Cutting the anion of 4-vinylpyridine into fragments: lower bounds in the Hubbard model

The neutral parent is C₇H₇N, with the SMILES C=Cc1ccncc1. Its eight heavy atoms, numbered in that order, have one π orbital each, and the eight bonds are 1–2–…–8 and 3–8. The Hamiltonian is H = −t Σ hᵢⱼ + Σ εᵢnᵢ + U Σ nᵢ↑nᵢ↓, where hᵢⱼ = Σσ (c†ᵢσ cⱼσ + h.c.) hops along a bond. Here t = 1 and U = 2, so energies are in units of t. The site energy εᵢ is −0.5 on nitrogen 6, and 0 elsewhere.

We bound E₀, the lowest energy of this finite lattice model with nine π electrons, using interacting pieces of at most six atoms.

Bounds are rounded outwards (lower ones down, upper ones up). Gaps and percentages come from the printed numbers.

From above, the best determinant found gives −5.414 and a Lanczos vector of spin 1/2 over 3920 determinants gives E₀ ≤ −5.871, with a hopping energy of −9.25. For a lower bound, put xᵢ = nᵢ − 1 and qᵢ = xᵢ²/2. Since Σxᵢ = 1, the on-site terms equal 2Σqᵢ − 0.5x₆ + 0.5, and any multiple μ(Σxᵢ − 1) can be subtracted. If H is cut into pieces, E₀ is at least the sum of their lowest eigenvalues, each taken over all electron numbers N and spins S (Anderson's bound).

Start with the stars (an atom and its neighbours). A piece that lies inside a larger one is dropped. Each term is shared equally among those of the seven pieces that contain it. Here μ = 0.6, which leaves a constant of 1.1. Like pieces share a row.

piece | how many | N, S | energy ≥
−h₁₂ − 0.5h₂₃ + 2q₁ + q₂ + 0.5q₃ − 0.6x₁ − 0.3x₂ − 0.15x₃ | 1 | 4, 0 | −1.627
−0.5(h₂₃ + h₃₄ + h₃₈) + q₂ + 0.5q₃ + (2/3)(q₄ + q₈) − 0.3x₂ − 0.15x₃ − 0.2(x₄ + x₈) | 1 | 4, 1 | −1.339
−0.5(h₃₄ + h₄₅) + 0.5q₃ + (2/3)(q₄ + q₅) − 0.15x₃ − 0.2(x₄ + x₅) | 2 | 4, 0 | −1.100
−0.5(h₄₅ + h₅₆) + (2/3)(q₄ + q₅ + q₆) − 0.2(x₄ + x₅) − (11/30)x₆ | 2 | 4, 0 | −1.162
−0.5(h₅₆ + h₆₇) + (2/3)(q₅ + q₆ + q₇) − 0.2(x₅ + x₇) − (11/30)x₆ | 1 | 4, 0 | −1.105

So E₀ ≥ 1.1 − 1.627 − 1.339 − 2×1.100 − 2×1.162 − 1.105 = −7.495. The pieces' ground states disagree: ⟨h₃₄⟩ is 1.16 in {2, 3, 4, 8} but 1.38 in {3, 4, 5} (the symmetry-averaged trial state has 0.94), and ⟨q₃⟩ is 0.214 in {2, 3, 4, 8} but 0.356 in {1, 2, 3} (the trial state has 0.202). Moving a little of a term to the piece where it contributes the higher energy raises the sum.

The next table tunes the shares, then adds a free-electron piece that spans the whole graph (its minimum is −Σ|one-electron levels|), and then lets overlapping pieces trade terms Sᵢ·Sⱼ, xᵢxⱼ and longer hops that cancel in the sum. Each entry has its own tuned μ. A linking piece is a bond that those rings miss, with its neighbours if that makes at most six.

pieces | how many | atoms in each | equal | tuned | free piece | trades | gap/hopping energy | seconds
bonds | 8 | 2 | −10.496 | −10.373 | −7.527 | −7.527 | 18% | 0.8
stars | 7 | 3–4 | −7.412 | −6.999 | −6.754 | −6.475 | 6.5% | 2.2
connected triples | 9 | 3 | −7.861 | −7.366 | −6.849 | −6.583 | 7.7% | 2.2
hexagons with linking pieces | 2 | 5–6 | −6.358 | −6.140 | −6.140 | −6.012 | 1.5% | 5.8
connected sets of four | 11 | 4 | −7.554 | −6.717 | −6.607 | −6.273 | 4.3% | 3.4
bonds with all their neighbours | 7 | 4–5 | −7.370 | −6.639 | −6.530 | −6.190 | 3.4% | 3.7

For the hexagons with linking pieces, the three steps remove 45%, 0% and 26% of the equal shares' gap.

Here is a whole certificate on the hexagons with linking pieces, with the shares from the column “trades” rounded. Here μ = 0.81, which leaves a constant of 1.31. A piece's slack is its mean in the trial state less its bound.

piece | copies | N, S | energy ≥ | slack
−h₁₂ − 0.08h₁₃ − 0.06(h₁₄ + h₁₈) − 0.92h₂₃ + 0.06(h₂₄ + h₂₈) − 0.32(h₃₄ + h₃₈) − 0.05h₄₈ + 2(q₁ + q₂) + 1.47q₃ + 0.12(q₄ + q₈) − 0.81(x₁ + x₂) − 0.32x₃ − 0.04(x₄ + x₈) − 0.03(x₃x₄ + x₃x₈) − 0.09x₄x₈ + 0.09(S₃·S₄ + S₃·S₈) + 0.07S₄·S₈ | 1 | 5, 1/2 | −2.258 | 0.061
−0.43(h₃₄ + h₃₈) + 0.06(h₃₅ + h₃₇) − 0.08h₃₆ − 0.95(h₄₅ + h₇₈) − 0.06(h₄₆ + h₆₈) + 0.05(h₄₇ + h₅₈) + 0.23h₄₈ − (h₅₆ + h₆₇) + 0.53q₃ + 1.88(q₄ + q₈) + 2(q₅ + q₆ + q₇) − 0.16x₃ − 0.59(x₄ + x₈) − 0.81(x₅ + x₇) − 1.31x₆ + 0.03(x₃x₄ + x₃x₈) + 0.09x₄x₈ − 0.09(S₃·S₄ + S₃·S₈) − 0.07S₄·S₈ | 1 | 7, 1/2 | −4.213 | 0.054
0.08(h₁₃ + h₃₆) + 0.06(h₁₄ + h₁₈ + h₄₆ + h₆₈) − 0.08h₂₃ − 0.06(h₂₄ + h₂₈ + h₃₅ + h₃₇) − 0.25(h₃₄ + h₃₈) − 0.05(h₄₅ + h₄₇ + h₅₈ + h₇₈) − 0.18h₄₈ − 0.33x₃ − 0.18(x₄ + x₈) | 1 | free | −0.864 | 0.038

So E₀ ≥ 1.31 − 2.258 − 4.213 − 0.864 = −6.025. The slacks add up to 0.153, which is this certificate's gap up to rounding, and 40% of that lies in the piece on {1, 2, 3, 4, 8}. The best entry in the table of all the cuts gives −6.012 ≤ E₀ ≤ −5.871.